A rotating quantum dot: 4 spin-polarized electrons with angular momentum 9 at coupling 1

In the 2D continuum and in oscillator units, 4 spin-polarized electrons have H = Σ (pᵢ² + rᵢ²)/2 + Σ 1/rᵢⱼ, with six pairs. Bound the lowest energy E with total angular momentum 9.

Final and intermediate bounds are rounded outwards (lower ones down, upper ones up), with their coefficients rounded in the safe direction. Gaps come from the printed bounds.

1. No repulsion. Angular momentum 9 takes at least 9 quanta, so E ≥ 9 + 4 = 13.

2. A tangent. 1/r is convex in r², so 1/r ≥ 3/(2d) − r²/(2d³) for any d > 0, which leaves a solvable oscillator. The sum of rᵢⱼ² is the particle number times the sum of squared distances from the centre of mass, so only the relative modes soften, to a frequency Ω. Here Ω² = 1 − 4/d³ and the constant is 9/d. The 9 quanta cost 1 each in the centre of mass and Ω < 1 otherwise, so with zero-point motion the oscillators give at least 1 + 12Ω. At and near the optimized d:
d = 2.7: Ω = √(1 − 4/2.7³) ≥ 0.8926 and E ≥ 1 + 12·0.8926 + 9/2.7 ≥ 15.044
d = 3: Ω = √(1 − 4/3³) ≥ 0.9229 and E ≥ 1 + 12·0.9229 + 9/3 ≥ 15.074
d = 3.7: Ω = √(1 − 4/3.7³) ≥ 0.9597 and E ≥ 1 + 12·0.9597 + 9/3.7 ≥ 14.948

3. A determinant. Fill the unit oscillator's orbitals, labelled by right and left circular quanta: (0,0) (2,0) (3,0) (4,0) for all spins parallel. The pair distribution follows from the form factors ⟨a|e^(ik·r)|b⟩, quoted without e^(−x/2), where x = k²/2. Each mode contributes the Laguerre polynomial Lₙ(y) on the diagonal, and the squared modulus (m!/n!)y^(n−m)[Lₘ^(n−m)(y)]² between m < n quanta, with y = x/2. The squared form factors between different orbitals are x²/8 for (0,0)(2,0); x³/48 for (0,0)(3,0); x⁴/384 for (0,0)(4,0); 3x/2 − 3x²/2 + x³/2 − x⁴/16 + x⁵/384 for (2,0)(3,0); 3x²/4 − x³/2 + 11x⁴/96 − x⁵/96 + x⁶/3072 for (2,0)(4,0); 2x − 3x² + 13x³/8 − 19x⁴/48 + 3x⁵/64 − x⁶/384 + x⁷/18432 for (3,0)(4,0).
The diagonal form factors sum to 4 − 9x/2 + 5x²/4 − 5x³/48 + x⁴/384, whose square is 16 − 36x + 121x²/4 − 145x³/12 + 121x⁴/48 − 109x⁵/384 + 5x⁶/288 − 5x⁷/9216 + x⁸/147456.
Exchange removes the sum of all squared moduli, 4 − 2x + 5x²/2 − 31x³/24 + 7x⁴/16 − 7x⁵/96 + 31x⁶/4608 − x⁷/3072 + x⁸/147456.
Halving the rest, Σ⟨e^(ik·rᵢⱼ)⟩ = (6 − 17x + 111x²/8 − 259x³/48 + 25x⁴/24 − 27x⁵/256 + 49x⁶/9216 − x⁷/9216)e^(−x). By Fourier transformation, xʲe^(−x) adds to ⟨rˢ⟩ the Gaussian's value times (−s/2)(1 − s/2)…(j − 1 − s/2).
In Σ⟨1/rᵢⱼ⟩ the powers of x count as 1, 1/2, 3/4, 15/8, … times √(π/2), which gives (6 − 17/2 + 333/32 − 1295/128 + 875/128 − 25515/8192 + 56595/65536 − 15015/131072)·√(π/2) ≤ 2.8318.
Its centre of mass isn't in the ground state, so the determinant is kept whole, with the oscillator energy 13, half of it kinetic.

4. The upper bound. Stretching that state by t gives ⟨H⟩ ≤ 13/(2t²) + 13t²/2 + 2.8318/t. At t = 1.05, E ≤ 15.759.

Result: 15.074 ≤ E ≤ 15.759. The gap is 24.8% of the trial energy's rise above step 1, 2.759.

The single tangent and the same determinant at other couplings, with gaps relative to the upper bound's rise above 13:
Coupling 0.2: 13.4224 ≤ 1 + 12·√(1 − 0.8/2.85³) + 1.8/2.85 ≤ E ≤ (13/2)(1.01² + 1/1.01²) + 0.56636/1.01 ≤ 13.5634, a gap of 25.0%
Coupling 0.6: 14.2563 ≤ 1 + 12·√(1 − 2.4/2.9³) + 5.4/2.9 ≤ E ≤ (13/2)(1.03² + 1/1.03²) + 1.69908/1.03 ≤ 14.6724, a gap of 24.9%
Coupling 1.5: 16.0830 ≤ 1 + 12·√(1 − 6/3³) + 13.5/3 ≤ E ≤ (13/2)(1.08² + 1/1.08²) + 4.2477/1.08 ≤ 17.0874, a gap of 24.6%
Coupling 2.5: 18.038 ≤ 1 + 12·√(1 − 10/3.1³) + 22.5/3.1 ≤ E ≤ (13/2)(1.13² + 1/1.13²) + 7.0795/1.13 ≤ 19.656, a gap of 24.3%
Coupling 5: 22.645 ≤ 1 + 12·√(1 − 20/3.4³) + 45/3.4 ≤ E ≤ (13/2)(1.24² + 1/1.24²) + 14.159/1.24 ≤ 25.641, a gap of 23.7%

Second case. 4 electrons (3 up, 1 down) have H = Σ (pᵢ² + rᵢ²)/2 + Σ 1/rᵢⱼ, with six pairs.

1. No repulsion. As in the last case.

2. A tangent. As in the last case.

3. A determinant. Fill the unit oscillator's orbitals, labelled by right and left circular quanta: (2,0) (3,0) (4,0) for spin up; (0,0) for spin down. The squared form factors between different orbitals are 3x/2 − 3x²/2 + x³/2 − x⁴/16 + x⁵/384 for (2,0)(3,0); 3x²/4 − x³/2 + 11x⁴/96 − x⁵/96 + x⁶/3072 for (2,0)(4,0); 2x − 3x² + 13x³/8 − 19x⁴/48 + 3x⁵/64 − x⁶/384 + x⁷/18432 for (3,0)(4,0).
The diagonal form factors sum to 4 − 9x/2 + 5x²/4 − 5x³/48 + x⁴/384, whose square is 16 − 36x + 121x²/4 − 145x³/12 + 121x⁴/48 − 109x⁵/384 + 5x⁶/288 − 5x⁷/9216 + x⁸/147456.
Exchange removes the sum of all squared moduli, 3 − 2x + 9x²/4 − 4x³/3 + 83x⁴/192 − 7x⁵/96 + 31x⁶/4608 − x⁷/3072 + x⁸/147456 (spin up) and 1 (spin down).
Halving the rest, Σ⟨e^(ik·rᵢⱼ)⟩ = (6 − 17x + 14x² − 43x³/8 + 401x⁴/384 − 27x⁵/256 + 49x⁶/9216 − x⁷/9216)e^(−x).
In Σ⟨1/rᵢⱼ⟩ the powers of x count as 1, 1/2, 3/4, 15/8, … times √(π/2), which gives (6 − 17/2 + 21/2 − 645/64 + 14035/2048 − 25515/8192 + 56595/65536 − 15015/131072)·√(π/2) ≤ 3.0197.
Its centre of mass isn't in the ground state, so the determinant is kept whole, with the oscillator energy 13, half of it kinetic.

4. The upper bound. Stretching that state by t gives ⟨H⟩ ≤ 13/(2t²) + 13t²/2 + 3.0197/t. At t = 1.06, E ≤ 15.938.

Result: 15.074 ≤ E ≤ 15.938. The gap is 29.4% of the trial energy's rise above step 1, 2.938.

The single tangent and the same determinant at other couplings, with gaps relative to the upper bound's rise above 13:
Coupling 0.2: 13.4224 ≤ 1 + 12·√(1 − 0.8/2.85³) + 1.8/2.85 ≤ E ≤ (13/2)(1.01² + 1/1.01²) + 0.60394/1.01 ≤ 13.6006, a gap of 29.7%
Coupling 0.6: 14.2563 ≤ 1 + 12·√(1 − 2.4/2.9³) + 5.4/2.9 ≤ E ≤ (13/2)(1.034² + 1/1.034²) + 1.81182/1.034 ≤ 14.7814, a gap of 29.5%
Coupling 1.5: 16.0830 ≤ 1 + 12·√(1 − 6/3³) + 13.5/3 ≤ E ≤ (13/2)(1.08² + 1/1.08²) + 4.52955/1.08 ≤ 17.3484, a gap of 29.1%
Coupling 2.5: 18.038 ≤ 1 + 12·√(1 − 10/3.1³) + 22.5/3.1 ≤ E ≤ (13/2)(1.13² + 1/1.13²) + 7.54925/1.13 ≤ 20.072, a gap of 28.8%
Coupling 5: 22.645 ≤ 1 + 12·√(1 − 20/3.4³) + 45/3.4 ≤ E ≤ (13/2)(1.25² + 1/1.25²) + 15.0985/1.25 ≤ 26.396, a gap of 28.0%

Those upper bounds use this case's own determinant. H doesn't involve spin, so every level of the more polarized first case also occurs here, and its upper bounds carry over. At coupling 1 that improves 15.938 to E ≤ 15.759.

Third case. 4 electrons (2 up, 2 down) have H = Σ (pᵢ² + rᵢ²)/2 + Σ 1/rᵢⱼ, with six pairs.

1. No repulsion. As in the last case.

2. A tangent. As in the last case.

3. A determinant. Fill the unit oscillator's orbitals, labelled by right and left circular quanta: (0,0) (1,0) for spin up; (3,0) (5,0) for spin down. The squared form factors between different orbitals are x/2 for (0,0)(1,0); 5x²/4 − 5x³/4 + 15x⁴/32 − x⁵/12 + 23x⁶/3072 − x⁷/3072 + x⁸/184320 for (3,0)(5,0).
The diagonal form factors sum to 4 − 9x/2 + 13x²/8 − 11x³/48 + 5x⁴/384 − x⁵/3840, whose square is 16 − 36x + 133x²/4 − 395x³/24 + 923x⁴/192 − 553x⁵/640 + 2239x⁶/23040 − 157x⁷/23040 + 71x⁸/245760 − x⁹/147456 + x¹⁰/14745600.
Exchange removes the sum of all squared moduli, 2 + x²/4 (spin up) and 2 − 8x + 57x²/4 − 31x³/3 + 181x⁴/48 − 0.76875x⁵ + 427x⁶/4608 − 31x⁷/4608 + 71x⁸/245760 − x⁹/147456 + x¹⁰/14745600 (spin down).
Halving the rest, Σ⟨e^(ik·rᵢⱼ)⟩ = (6 − 14x + 75x²/8 − 49x³/16 + 199x⁴/384 − 61x⁵/1280 + 13x⁶/5760 − x⁷/23040)e^(−x).
In Σ⟨1/rᵢⱼ⟩ the powers of x count as 1, 1/2, 3/4, 15/8, … times √(π/2), which gives (6 − 7 + 225/32 − 735/128 + 6965/2048 − 11529/8192 + 3003/8192 − 3003/65536)·√(π/2) ≤ 3.2629.
Its centre of mass isn't in the ground state, so the determinant is kept whole, with the oscillator energy 13, half of it kinetic.

4. The upper bound. Stretching that state by t gives ⟨H⟩ ≤ 13/(2t²) + 13t²/2 + 3.2629/t. At t = 1.06, E ≤ 16.167.

Result: 15.074 ≤ E ≤ 16.167. The gap is 34.5% of the trial energy's rise above step 1, 3.167.

The single tangent and the same determinant at other couplings, with gaps relative to the upper bound's rise above 13:
Coupling 0.2: 13.4224 ≤ 1 + 12·√(1 − 0.8/2.85³) + 1.8/2.85 ≤ E ≤ (13/2)(1.012² + 1/1.012²) + 0.65258/1.012 ≤ 13.6486, a gap of 34.9%
Coupling 0.6: 14.2563 ≤ 1 + 12·√(1 − 2.4/2.9³) + 5.4/2.9 ≤ E ≤ (13/2)(1.04² + 1/1.04²) + 1.95774/1.04 ≤ 14.9225, a gap of 34.7%
Coupling 1.5: 16.0830 ≤ 1 + 12·√(1 − 6/3³) + 13.5/3 ≤ E ≤ (13/2)(1.09² + 1/1.09²) + 4.89435/1.09 ≤ 17.6838, a gap of 34.2%
Coupling 2.5: 18.038 ≤ 1 + 12·√(1 − 10/3.1³) + 22.5/3.1 ≤ E ≤ (13/2)(1.14² + 1/1.14²) + 8.15725/1.14 ≤ 20.605, a gap of 33.8%
Coupling 5: 22.645 ≤ 1 + 12·√(1 − 20/3.4³) + 45/3.4 ≤ E ≤ (13/2)(1.27² + 1/1.27²) + 16.3145/1.27 ≤ 27.360, a gap of 32.8%

Those upper bounds use this case's own determinant. H doesn't involve spin, so every level of the more polarized first case also occurs here, and its upper bounds carry over. At coupling 1 that improves 16.167 to E ≤ 15.759.